Driven Jaynes–Cummings model with a Kerr term: bounds on ⟨σz⟩

A doublet (σz = ±1, σ₊ = σ₋† = |↑⟩⟨↓|) couples to an untruncated oscillator a. In units of a's quantum,
H = a†a + 0.5σz + 0.02a†²a² + 0.8(aσ₊ + a†σ₋) + (σ₊ + σ₋).
Enclose ⟨σz⟩ in the lowest of the states that H connects to |0,↓⟩ (no quanta).

Bounds are rounded outwards (lower ones down, upper ones up), and pivots are rounded down. Widths come from the printed numbers.

aσ₊ annihilates |0,↓⟩, and σ₊ and a†σ₋ alternately generate |0,↓⟩, |0,↑⟩, |1,↓⟩, |1,↑⟩, |2,↓⟩, …. In this chain d(n) = ⟨n|H|n⟩ and β(n) = ⟨n−1|H|n⟩², counting sites from 0.
|j,↓⟩: d(2j) = 0.02j² + 0.98j − 0.5, β(2j) = 0.64j.
|j,↑⟩: d(2j+1) = 0.02j² + 0.98j + 0.5, β(2j+1) = 1.
Thus d = −0.5, 0.5, 0.5, 1.5, 1.54, 2.54, 2.62, 3.62, … and β = 0, 1, 0.64, 1, 1.28, 1, 1.92, 1, ….

The lowest state is a trial state for H + εσz, whose lowest level therefore obeys E(ε) ≤ E(0) + ε⟨σz⟩. So E(0) is needed from above, and E(±ε) from below. The state ψ = (100, −77, 46, −20, 9, −2) has Σψ² = 18530 and Σdψ² = −5000 + 2964.5 + 1058 + 600 + 124.74 + 10.16 = −242.6, and the links subtract 2(7700√1 + 3542√0.64 + 920√1 + 180√1.28 + 18√1) ≥ 23350.4, so ⟨H⟩ ≤ (−242.6 − 23350.4)/18530 ≤ −1.2732. Its own value of σz, (−10000 + 5929 − 2116 + 400 − 81 + 4)/18530 ≈ −0.316, is no bound.

For ε = 0.05, d(2j) = 0.02j² + 0.98j − 0.55 and d(2j+1) = 0.02j² + 0.98j + 0.55. For any weight q > 0, a link can lower the energy by at most qψ(n)² + (β/q)ψ(n−1)², by a completed square. So H ≥ diag R, with R(n) = d(n) − q(n) − β(n+1)/q(n+1) and q(0) = 0. The weights q(2j) = j and q(2j+1) = 2 give
R(2j) = 0.02j² + 0.98j − 0.55 − j − 0.5 = 0.02j² − 0.02j − 1.05,
R(2j+1) = 0.02j² + 0.98j + 0.55 − 2 − 0.64 = 0.02j² + 0.98j − 2.09.
Beyond site 5, R(n) ≥ R(6) = −0.93 ≥ x = −1.2902, so there the pivots of H − x, eliminated inwards by p(n) = d(n) − x − β(n+1)/p(n+1), are at least q(n). From q(6) = 3, rounding down:
p(5): 3.8802 − 1.92/3 → 3.2402
p(4): 2.7802 − 1/3.2402 → 2.4715
p(3): 2.8402 − 1.28/2.4715 → 2.3222
p(2): 1.7402 − 1/2.3222 → 1.3095
p(1): 1.8402 − 0.64/1.3095 → 1.3514
p(0): 0.7402 − 1/1.3514 → 0.0002
All are positive, so E(0.05) ≥ −1.2902.

For ε = −0.05, d(2j) = 0.02j² + 0.98j − 0.45 and d(2j+1) = 0.02j² + 0.98j + 0.45. The same q gives R(2j) = 0.02j² − 0.02j − 0.95 and R(2j+1) = 0.02j² + 0.98j − 2.19. Beyond site 5, R(n) ≥ R(6) = −0.83 ≥ x = −1.2589, and from q(6) = 3:
p(5): 3.7489 − 1.92/3 → 3.1089
p(4): 2.8489 − 1/3.1089 → 2.5272
p(3): 2.7089 − 1.28/2.5272 → 2.2024
p(2): 1.8089 − 1/2.2024 → 1.3548
p(1): 1.7089 − 0.64/1.3548 → 1.2365
p(0): 0.8089 − 1/1.2365 → 0.0001
So E(−0.05) ≥ −1.2589.

Hence ⟨σz⟩ ≥ (−1.2902 + 1.2732)/0.05 = −0.34 and ⟨σz⟩ ≤ (−1.2732 + 1.2589)/0.05 = −0.286. With more digits in the energies:
last site kept | ε | lower | upper | width/range of σz
2 | ±0.1 | −0.85 | 0.18 | 0.52
2 | ±0.01 | −5.10 | 4.42 | 4.8
2 | ±0.001 | −47.9 | 47.2 | 48
5 | ±0.1 | −0.351 | −0.273 | 0.039
5 | ±0.01 | −0.341 | −0.285 | 0.028
5 | ±0.001 | −0.56 | −0.07 | 0.25
10 | ±0.1 | −0.348 | −0.275 | 0.037
10 | ±0.01 | −0.3163 | −0.3090 | 0.0037
10 | ±0.001 | −0.31304 | −0.31231 | 3.7e-4

The curvature −E″(0) ≈ 0.72 adds about 0.72|ε| to the width at small ε, while errors in the energies are divided by |ε|. From the row with last site 10 and ε = ±0.001, −0.31304 ≤ ⟨σz⟩ ≤ −0.31231.